Ten bosons in a tilted double well with repulsion: bounds from sums of squares

Ten bosons share two modes, with hopping 1.25, energy offset 5 and on-site interaction U = 1. S_z is half the population difference, and a constant is dropped. On the 11 states of S = 5, with [S_x, S_y] = iS_z,
H = S_z² − 2.5 S_x + 5 S_z.
Bound the lowest eigenvalue E.

Bounds are rounded outwards (lower ones down, upper ones up). Gaps and percentages come from the printed numbers, unless stated otherwise.

A coherent state along the unit vector n has ⟨S_x²⟩ = 22.5 n_x² + 2.5, so ⟨H⟩ = 22.5 n_z² − 12.5 n_x + 25 n_z + 2.5. At n = (√0.8151, 0, −0.43), E ≤ −15.375. At the unrounded minimum the curvatures of ⟨H⟩/S are 2.7620 and 10.136, so harmonic fluctuations would lower its −15.3759 by (√10.136 − √2.7620)²/4, to −15.9549 (uncertified). With m the projection on the unrounded best n, the states m = 4 and 3 lie 6.45 and 12.4 above m = 5, and |⟨5|H|3⟩| ≈ 2.75. Mixing m ≥ 3 gives E ≤ −15.9724, m ≥ 1 gives E ≤ −16.0383 and m ≥ −3 gives E ≤ −16.0512.

Berezin–Lieb. H is an integral over coherent-state projectors, which resolve the identity, of a function found by S_x → 6 n_x and S_x² → 6·6.5 n_x² − 3. So E is at least that function's minimum on the sphere. The function is 39 n_z² − 15 n_x + 30 n_z − 3. Adding 7.8 (n² − 1) and completing squares, E ≥ −3 − 7.8 − 7.5²/7.8 − 15²/46.8 ≥ −22.820.

Real squares. Adding 0.25 times the Casimir S_x² + S_y² + S_z² = 30 gives H + 7.5 = 0.25 S_x² + 0.25 S_y² + 1.25 S_z² − 2.5 S_x + 5 S_z. Completing each square, E ≥ −7.5 − 1.25²/0.25 − 2.5²/1.25 ≥ −18.750. Equality would need the sharp values S_x = 5, S_y = 0 and S_z = −2, against ΔS_y ΔS_z ≥ |⟨S_x⟩|/2 = 2.5.

Complex squares are positive too, and bring in the commutators:
A = 0.224 S_x − 0.05 iS_y − 0.995, A†A = 0.050176 S_x² + 0.0025 S_y² − 0.44576 S_x + 0.0112 S_z + 0.990025,
B = 1.224 S_z − 0.51 iS_y + 2.475, B†B = 0.2601 S_y² + 1.498176 S_z² − 0.62424 S_x + 6.0588 S_z + 6.125625.
With 0.224 times the Casimir,
H + 6.72 = 0.224 S_x² + 0.224 S_y² + 1.224 S_z² − 2.5 S_x + 5 S_z = A†A/0.224 + B†B/1.224 + r S_y² − 0.995²/0.224 − 2.475²/1.224,
where r = 0.224 − 0.05²/0.224 − 0.51²/1.224 ≈ 0.00034 > 0. So E ≥ −6.72 − 0.995²/0.224 − 2.475²/1.224 ≥ −16.145.

Diagonalization gives E ≤ −16.051249, which is about 0.675 below the best coherent state's −15.3759. Gaps are shares of that 0.675. The ground state's unrounded moments give ⟨A†A/0.224⟩ ≈ 0.070, ⟨B†B/1.224⟩ ≈ 0.021 and ⟨r S_y²⟩ ≈ 0.0016. The harmonic estimate is too high by 14%. The best sums of squares of polynomials of degree d in the spin give these bounds, beside the (uncertified) moments of their dual solutions. Each row has its own certificate, which isn't printed, so d = 1 can beat the rounded squares above.
d | operators | E ≥ | gap | ⟨S_x²⟩ | ⟨S_y²⟩ | ⟨S_z²⟩ | ⟨S_x⟩ | ⟨S_z⟩ | time
1 | 4 | −16.141246 | 13% | 19.72 | 5.26 | 5.02 | 4.42 | −2.02 | 10 ms
2 | 9 | −16.051288 | 0.0058% | 20.12 | 4.73 | 5.15 | 4.43 | −2.03 | 50 ms
exact | – | −16.051250 | – | 20.12 | 4.73 | 5.15 | 4.43 | −2.03 | –

For other spins, with the linear terms multiplied by S/5, the energy, that scale and each method's gap are below. The row S = 5 uses the figures above, and the others unrounded ones.
S | E ≤ | scale | Berezin–Lieb | real squares | d = 1 | d = 2
5/2 | −3.655 | 0.314 | 1163% | 422% | 28% | 0.28%
5 | −16.051 | 0.675 | 1003% | 400% | 13% | 0.0058%
10 | −67.029 | 1.39 | 933% | 391% | 6.5% | ≤0.01%
20 | −273.732 | 2.83 | 900% | 387% | 3.2% | ≤0.01%